Building the Kantorovich potential of five atoms on 13 sites of a square lattice

A finite lattice model has five atoms, at most one per site. The sites are A (1,0), B (0,1), C (1,1), D (2,1), E (3,1), F (0,2), G (1,2), H (2,2), J (0,3), K (1,3), L (2,3), M (3,3), P (2,4):

    A
  B C D E
  F G H
  J K L M
      P

The soft-core pair energy 200/(1 + r⁶/64) is rounded to w = 197, 178, 100, 68, 22, 16, 12, 6, 3 at squared distances r² = 1, 2, 4, 5, 8, 9, 10, 13, 17. The mean occupations are ρ = A 0.4, B 0.4, C 0.6, D 0.8, E 0.6, F 0.2, G 0.4, H 0.6, J 0.2, K 0.2, L 0.2, M 0.2, P 0.2. A plan is a mixture of configurations (lists of occupied sites) with these means, and V is the least mean repulsion of any plan. No quantum state with these occupations has less.

The pair energies are
    B   C   D   E   F   G   H   J   K   L   M   P
A 178 197 178  68  68 100  68  12  16  12   6   3
B     197 100  16 197 178  68 100  68  22   6   6
C         197 100 178 197 178  68 100  68  22  12
D             197  68 178 197  22  68 100  68  16
E                  12  68 178   6  22  68 100  12
F                     197 100 197 178  68  12  22
G                         197 178 197 178  68  68
H                              68 178 197 178 100
J                                 197 100  16  68
K                                     197 100 178
L                                         197 197
M                                             178

Given any potential u on the sites, call a configuration's repulsion minus its sum of u its net energy. If c is the lowest of the 1287 net energies, averaging gives V ≥ c + Σ u_i ρ_i. Start from the Hartree potential Σ_{j≠i} w_ij ρ_j, rounded: u = A 477, B 471, C 650, D 605, E 429, F 509, G 708, H 669, J 334, K 517, L 516, M 367, P 247. The lowest is AEFGL, with c = 839 − 477 − 429 − 509 − 708 − 516 = −1800, so V ≥ −1800 + 2693.2 = 893.2.

If every lowest configuration has at most k atoms in a set S, but ρ(S) > k, raising u on S by δ gains δ(ρ(S) − k), until a fuller configuration ties. Each step scans many sets for an S with a large gain. It lists the configurations that are lowest, then one that ties with them soonest and its present net energy.
1. S = BCDGHJP has ρ = 3.2 but gets 1 from AEFGL. AEFGP has 2 there, at 618 − 477 − 429 − 509 − 708 − 247 = −1752, so δ = 48. Now u = (477, 519, 698, 653, 429, 509, 756, 717, 382, 517, 516, 367, 295), c = −1848, V ≥ 998.8.
2. S = DEHK has ρ = 2.2 but gets 1 from AEFGL, AEFGP. AEFGH has 2 there, at 1056 − 477 − 429 − 509 − 756 − 717 = −1832, so δ = 16. Now u = (477, 519, 698, 669, 445, 509, 756, 733, 382, 533, 516, 367, 295), c = −1864, V ≥ 1018.
3. S = CDEHL has ρ = 2.8 but gets at most 2 from AEFGH, AEFGL, AEFGP, BDGHP. BCEKL has 3 there, at 858 − 519 − 698 − 445 − 533 − 516 = −1853, so δ = 11. Now u = (477, 519, 709, 680, 456, 509, 756, 744, 382, 533, 527, 367, 295), c = −1886, V ≥ 1026.8.
4. S = DE has ρ = 1.4 but gets 1 from AEFGH, AEFGL, BCEKL, BDGHP. BDEGP has 2 there, at 839 − 519 − 680 − 456 − 756 − 295 = −1867, so δ = 19. Now u = (477, 519, 709, 699, 475, 509, 756, 744, 382, 533, 527, 367, 295), c = −1905, V ≥ 1034.4.
5. S = ACDE has ρ = 2.4 but gets at most 2 from AEFGH, AEFGL, BCEKL, BDEGP, BDGHP. CDEGP has 3 there, at 1045 − 709 − 699 − 475 − 756 − 295 = −1889, so δ = 16. Now u = (493, 519, 725, 715, 491, 509, 756, 744, 382, 533, 527, 367, 295), c = −1937, V ≥ 1040.8.
6. S = ABCDEH has ρ = 3.4 but gets at most 3 from AEFGH, AEFGL, BCEKL, BDEGP, CDEGP. BCDHP has 4 there, at 1071 − 519 − 725 − 715 − 744 − 295 = −1927, so δ = 10. Now u = (503, 529, 735, 725, 501, 509, 756, 754, 382, 533, 527, 367, 295), c = −1967, V ≥ 1044.8.
7. S = ACDEHM has ρ = 3.2 but gets at most 3 from AEFGH, BCDHP, BCEKL, BDEGP, CDEGP. CDHJM has 4 there, at 1014 − 735 − 725 − 754 − 382 − 367 = −1949, so δ = 18. Now u = (521, 529, 753, 743, 519, 509, 756, 772, 382, 533, 527, 385, 295), c = −2021, V ≥ 1048.4.
8. S = ABDEJ has ρ = 2.4 but gets 2 from AEFGH, BCDHP, CDEGP, CDHJM. ABEHK has 3 there, at 860 − 521 − 529 − 519 − 772 − 533 = −2014, so δ = 7. Now u = (528, 536, 753, 750, 526, 509, 756, 772, 389, 533, 527, 385, 295), c = −2035, V ≥ 1051.2.
9. S = BDEGHLM has ρ = 3.2 but gets 3 from ABEHK, AEFGH, BCDHP, CDEGP, CDHJM. BCDEL has 4 there, at 1065 − 536 − 753 − 750 − 526 − 527 = −2027, so δ = 8. Now u = (528, 544, 753, 758, 534, 509, 764, 780, 389, 533, 535, 393, 295), c = −2059, V ≥ 1052.8.
10. S = AD has ρ = 1.2 but gets 1 from ABEHK, AEFGH, BCDEL, BCDHP, CDEGP, CDHJM. ADFHL has 2 there, at 1056 − 528 − 758 − 509 − 780 − 535 = −2054, so δ = 5. Now u = (533, 544, 753, 763, 534, 509, 764, 780, 389, 533, 535, 393, 295), c = −2064, V ≥ 1053.8.
11. S = ABDGJ has ρ = 2.2 but gets 2 from ABEHK, ADFHL, AEFGH, BCDEL, BCDHP, CDEGP, CDHJM. BDEGP has 3 there, at 839 − 544 − 763 − 534 − 764 − 295 = −2061, so δ = 3. Now u = (536, 547, 753, 766, 534, 509, 767, 780, 392, 533, 535, 393, 295), c = −2070, V ≥ 1054.4.
12. S = ABCDFGJK has ρ = 3.2 but gets 3 from ABEHK, ADFHL, AEFGH, BCDEL, BCDHP, BDEGP, CDEGP, CDHJM. BCDEK has 4 there, at 1065 − 547 − 753 − 766 − 534 − 533 = −2068, so δ = 2. Now u = (538, 549, 755, 768, 534, 511, 769, 780, 394, 535, 535, 393, 295), c = −2076, V ≥ 1054.8.

No set is short now, yet the lowest configurations still can't be mixed into ρ. Maximizing over all potentials at once, a linear program, gives u = (556, 551, 757, 789, 534, 493, 775, 784, 380, 520, 520, 390, 276), c = −2086 and V ≥ 1058.8. Its lowest configurations do yield a plan, which attains that bound:
probability | configuration | repulsion | sum of u
0.1 | ACEGM | 197 + 68 + 100 + 6 + 100 + 197 + 22 + 68 + 100 + 68 = 926 | 3012
0.1 | ADFHL | 178 + 68 + 68 + 12 + 68 + 197 + 100 + 100 + 68 + 197 = 1056 | 3142
0.1 | ADGHJ | 178 + 100 + 68 + 12 + 178 + 197 + 22 + 197 + 178 + 68 = 1198 | 3284
0.1 | AEFGH | 68 + 68 + 100 + 68 + 12 + 68 + 178 + 197 + 100 + 197 = 1056 | 3142
0.1 | BCDEK | 197 + 100 + 16 + 68 + 197 + 100 + 100 + 197 + 68 + 22 = 1065 | 3151
0.1 | BCDEL | 197 + 100 + 16 + 22 + 197 + 100 + 68 + 197 + 100 + 68 = 1065 | 3151
0.1 | BCDHP | 197 + 100 + 68 + 6 + 197 + 178 + 12 + 197 + 16 + 100 = 1071 | 3157
0.1 | BDEHK | 100 + 16 + 68 + 68 + 197 + 197 + 68 + 178 + 22 + 178 = 1092 | 3178
0.1 | CDEGP | 197 + 100 + 197 + 12 + 197 + 178 + 16 + 68 + 12 + 68 = 1045 | 3131
0.1 | CDHJM | 197 + 178 + 68 + 22 + 197 + 22 + 68 + 68 + 178 + 16 = 1014 | 3100
Hence V = 0.1·926 + 0.1·1056 + 0.1·1198 + 0.1·1056 + 0.1·1065 + 0.1·1065 + 0.1·1071 + 0.1·1092 + 0.1·1045 + 0.1·1014 = 1058.8, which is 287.92 below the mean field, Σ_{i<j} w_ij ρ_i ρ_j = 1346.72. Relative to that 287.92, the gap was 58% initially, 11% after step 3, 4.9% after step 6, 2.1% after step 9 and 1.4% after step 12.

Other starting points would have given:
trial potential | u, rounded | lowest | V ≥ | gap
zero | 0, 0, 0, 0, 0, 0, 0, 0, 0, 0, 0, 0, 0 | AEFJP | 468 | 205%
the Fermi–Amaldi potential, 4/5 of Σ_{j≠i} w_ij ρ_j | 381, 377, 520, 484, 343, 407, 566, 535, 268, 413, 413, 294, 197 | AEFGM | 862 | 68%
the potential of ρ less the one unit of charge nearest the site (its own first) | 359, 353, 572, 566, 350, 351, 590, 590, 184, 359, 359, 221, 116 | AEFGH | 1014.8 | 15%